Charge transfer with five strictly correlated electrons on 9 sites of a diamond lattice

A finite lattice model has five electrons, at most one per site. With coordinates in units of 1/√3, the sites are A (2,1,0), B (3,0,1), C (1,2,1), D (4,1,2), E (2,3,2), F (0,5,2), G (1,4,3), H (2,5,4), J (3,4,5). The screened pair energy 100 exp(−r/5)/r is rounded to w = 82, 44, 36, 24, 20, 16, 15 at squared distances r² = 1, 8/3, 11/3, 19/3, 8, 32/3, 35/3. For 0 ≤ x ≤ 1 the mean occupations are ρ = A x, B 0.6, C 0.8, D 1 − x, E 0.6, F 0.7, G x, H 0.3, J 1 − x. A plan is a mixture of configurations (lists of occupied sites) with these means, and V(x) is the least mean repulsion of any plan.

The pair energies are
   B  C  D  E  F  G  H  J
A 82 82 44 44 20 24 16 15
B    44 82 36 15 20 15 16
C       36 82 36 44 24 20
D          44 16 24 20 24
E             44 82 44 36
F                82 44 24
G                   82 44
H                      82

Lower bounds. For a potential u on the sites, let c be the least of repulsion minus summed u over the 126 configurations. Averaging over a plan gives V(x) ≥ c + Σ u_i ρ_i(x), a line of slope u_A + u_G − u_D − u_J. Each u below is optimal at the stated x, and a configuration that attains c is in brackets.
1. At x = 0, u = (11, 37, 62, 50, 86, 0, 41, 50, 31) has c = 311 − 178 = 133 (ADEFJ) and Σuρ = 219.4 − 29x, so V ≥ 352.4 − 29x.
2. At x = 1, u = (113, 58, 149, 17, 149, 67, 155, 51, 0) has c = 449 − 542 = −93 (ABCFG) and Σuρ = 322.6 + 251x, so V ≥ 229.6 + 251x.
3. Lines 1 and 2 cross at x ≈ 0.44, where u = (80, 77, 105, 54, 124, 45, 116, 31, 0) has c = 399 − 397 = 2 (ABEGJ) and Σuρ = 299.4 + 142x, so V ≥ 301.4 + 142x.
4. Lines 1 and 3 cross at x ≈ 0.30, where u = (30, 27, 81, 36, 82, 0, 47, 46, 21) has c = 357 − 215 = 142 (ACDGJ) and Σuρ = 201 + 20x, so V ≥ 343 + 20x.
5. Lines 2 and 3 cross at x ≈ 0.66, where u = (101, 51, 126, 17, 133, 51, 121, 31, 0) has c = 391 − 399 = −8 (ABCGJ) and Σuρ = 273.2 + 205x, so V ≥ 265.2 + 205x.
6. Lines 1 and 4 cross at x ≈ 0.19, where u = (7, 33, 58, 42, 82, 0, 41, 46, 27) has c = 311 − 158 = 153 (ADEFJ) and Σuρ = 198.2 − 21x, so V ≥ 351.2 − 21x.
7. Lines 3 and 4 cross at x ≈ 0.34, where u = (52, 49, 106, 58, 107, 45, 95, 28, 0) has c = 357 − 311 = 46 (ACDGJ) and Σuρ = 276.3 + 89x, so V ≥ 322.3 + 89x.
8. Lines 3 and 5 cross at x ≈ 0.57, where u = (88, 79, 112, 54, 128, 51, 120, 31, 0) has c = 449 − 466 = −17 (ABEFG) and Σuρ = 312.8 + 154x, so V ≥ 295.8 + 154x.
9. Lines 2 and 5 cross at x ≈ 0.77, where u = (110, 58, 140, 17, 140, 58, 137, 42, 0) has c = 449 − 503 = −54 (ABCFG) and Σuρ = 301 + 230x, so V ≥ 247 + 230x.
10. Lines 3 and 7 cross at x ≈ 0.39, where u = (52, 49, 106, 55, 107, 45, 98, 31, 0) has c = 357 − 311 = 46 (ACDGJ) and Σuρ = 274.2 + 95x, so V ≥ 320.2 + 95x.
11. Lines 3 and 8 cross at x ≈ 0.47, where u = (85, 78, 109, 54, 127, 49, 119, 31, 0) has c = 360 − 370 = −10 (ABEFH) and Σuρ = 307.8 + 150x, so V ≥ 297.8 + 150x.
12. Lines 5 and 9 cross at x ≈ 0.73, where u = (102, 51, 126, 17, 133, 51, 128, 39, 0) has c = 391 − 407 = −16 (ABCGJ) and Σuρ = 275.6 + 213x, so V ≥ 259.6 + 213x.
13. Lines 2 and 9 cross at x ≈ 0.83, where u = (110, 58, 146, 17, 146, 64, 149, 48, 0) has c = 449 − 527 = −78 (ABCFG) and Σuρ = 315.4 + 242x, so V ≥ 237.4 + 242x.
14. Lines 9 and 12 cross at x ≈ 0.74, where u = (106, 54, 132, 17, 136, 54, 133, 42, 0) has c = 433 − 467 = −34 (ABCGH) and Σuρ = 287 + 222x, so V ≥ 253 + 222x.

Upper bounds. At both ends, and wherever the highest line changes, a plan attains it:
x = 0: 0.4 CDEFJ + 0.3 BCDHJ + 0.2 BDEFJ + 0.1 BCDFJ costs 0.4·362 + 0.3·363 + 0.2·337 + 0.1·313 = 352.4.
Lines 1 and 6, x = 1.2/8 = 0.15: 0.25 CDEFJ + 0.15 ADEFJ + 0.15 BCDFH + 0.15 BCDGJ + 0.15 BCEHJ + 0.1 BCDFJ + 0.05 BDEFJ costs 0.25·362 + 0.15·311 + 0.15·332 + 0.15·354 + 0.15·399 + 0.1·313 + 0.05·337 = 348.05.
Lines 6 and 4, x = 8.2/41 = 0.2: 0.2 ADEFJ + 0.2 BCDFH + 0.2 BCDGJ + 0.2 CDEFJ + 0.1 BCEFJ + 0.1 BCEHJ costs 0.2·311 + 0.2·332 + 0.2·354 + 0.2·362 + 0.1·353 + 0.1·399 = 347.
Lines 4 and 7, x = 20.7/69 = 0.3: 0.3 BCEFJ + 0.2 ADEFH + 0.2 BCDGJ + 0.1 ACDGJ + 0.1 BCDFH + 0.1 CDEFJ costs 0.3·353 + 0.2·336 + 0.2·354 + 0.1·357 + 0.1·332 + 0.1·362 = 349.
Lines 7 and 10, x = 2.1/6 = 0.35: 0.35 BCEFJ + 0.2 ADEFH + 0.15 ACDGJ + 0.15 BCDGJ + 0.05 BCDFG + 0.05 BCDFH + 0.05 CDEFH costs 0.35·353 + 0.2·336 + 0.15·357 + 0.15·354 + 0.05·399 + 0.05·332 + 0.05·390 = 353.45.
Lines 10 and 3, x = 18.8/47 = 0.4: 0.3 BCEFJ + 0.2 ACDGJ + 0.2 ADEFH + 0.1 BCDFG + 0.1 BCDGJ + 0.1 BCEFH costs 0.3·353 + 0.2·357 + 0.2·336 + 0.1·399 + 0.1·354 + 0.1·384 = 358.2.
Lines 3 and 11, x = 3.6/8 = 0.45: 0.25 ACDGJ + 0.25 BCEFJ + 0.15 ADEFH + 0.15 BCDFG + 0.15 BCEFH + 0.05 ABEGJ costs 0.25·357 + 0.25·353 + 0.15·336 + 0.15·399 + 0.15·384 + 0.05·399 = 365.3.
Lines 11 and 8, x = 2/4 = 0.5: 0.3 ACDGJ + 0.2 BCEFH + 0.2 BCEFJ + 0.1 ABEFH + 0.1 ADEFG + 0.1 BCDFG costs 0.3·357 + 0.2·384 + 0.2·353 + 0.1·360 + 0.1·424 + 0.1·399 = 372.8.
Lines 8 and 5, x = 30.6/51 = 0.6: 0.3 ACDGJ + 0.3 BCEFH + 0.2 ABEFG + 0.1 ACDFG + 0.1 BCEFJ costs 0.3·357 + 0.3·384 + 0.2·449 + 0.1·408 + 0.1·353 = 388.2.
Lines 5 and 12, x = 5.6/8 = 0.7: 0.3 BCEFH + 0.2 ABEFG + 0.2 ACDFG + 0.1 ABCGJ + 0.1 ACDGJ + 0.1 ACEGJ costs 0.3·384 + 0.2·449 + 0.2·408 + 0.1·391 + 0.1·357 + 0.1·473 = 408.7.
Lines 12 and 14, x = 6.6/9 = 11/15: 4/15 BCEFH + 7/30 ACDFG + 0.2 ABEFG + 2/15 ABCGJ + 2/15 ACEGJ + 1/30 ACDGH costs (4/15)·384 + (7/30)·408 + 0.2·449 + (2/15)·391 + (2/15)·473 + (1/30)·396 = 415.8.
Lines 14 and 9, x = 6/8 = 0.75: 0.25 ACDFG + 0.25 BCEFH + 0.2 ABEFG + 0.15 ACEGJ + 0.1 ABCGJ + 0.05 ABCGH costs 0.25·408 + 0.25·384 + 0.2·449 + 0.15·473 + 0.1·391 + 0.05·433 = 419.5.
Lines 9 and 13, x = 9.6/12 = 0.8: 0.2 ABEFG + 0.2 ACDFG + 0.2 ACEGJ + 0.2 BCEFH + 0.1 ABCFG + 0.1 ABCGH costs 0.2·449 + 0.2·408 + 0.2·473 + 0.2·384 + 0.1·449 + 0.1·433 = 431.
Lines 13 and 2, x = 7.8/9 = 13/15: 0.2 ABEFG + 1/6 ABCGH + 2/15 ACDFG + 2/15 ACEFH + 2/15 ACEGJ + 2/15 BCEFG + 0.1 ABCFG costs 0.2·449 + (1/6)·433 + (2/15)·408 + (2/15)·436 + (2/15)·473 + (2/15)·485 + 0.1·449 = 6707/15.
x = 1: 0.4 ABCFG + 0.3 ACEGH + 0.2 ABEFG + 0.1 ACEFG costs 0.4·449 + 0.3·524 + 0.2·449 + 0.1·540 = 480.6.
Mixing neighbouring plans attains it in between, so V is exact throughout. Its greatest sag below its end-to-end chord is 45.48, and relative to that the largest gap was 53% with 2 lines, 12% with 3 or 4, 6.2% with 5 or 6, 2.8% with 7, 2.5% with 8, 0.75% with 9 to 12 and 0.16% with 13.

At a kink two potentials are optimal, so their difference stops a combination of counts n from fluctuating:
x | slope | in every optimal plan
0.15 | −29 → −21 | n(FG) − n(D) = 0
0.2 | −21 → 20 | 29n(AC) + 12n(G) + 6n(EFH) = 41, and also n(AC) = 1
0.3 | 20 → 89 | 26n(G) + 23n(F) + 3n(CE) − 40n(H) − 43n(J) = −14, and also n(FG) = 1
0.35 | 89 → 95 | n(GH) − n(D) = 0
0.4 | 95 → 142 | 28n(AB) + 18n(G) + 17n(E) − n(CD) = 44, and also n(AB) = 1
0.45 | 142 → 150 | 5n(A) + 4n(CF) + 3n(EG) + n(B) = 12, and also n(BDHJ) = 2
0.5 | 150 → 154 | 3n(AC) + 2n(F) + n(BEG) = 7, and also n(ACF) = 2
0.6 | 154 → 205 | 14n(C) + 13n(A) + 5n(E) + n(G) − 28n(B) − 37n(D) = −9, and also n(BD) = 1
0.7 | 205 → 213 | 8n(H) + 7n(G) + n(A) = 8, and also n(AH) = 1
11/15 | 213 → 222 | 3n(C) + 2n(G) + n(A) − 3n(DJ) = 3
0.75 | 222 → 230 | n(C) − n(DHJ) = 0
0.8 | 230 → 242 | 2n(G) + n(CEFH) = 4
13/15 | 242 → 251 | n(G) − n(BDJ) = 0
For any bias b between 20 and 89, V(x) − bx is least at x = 0.3.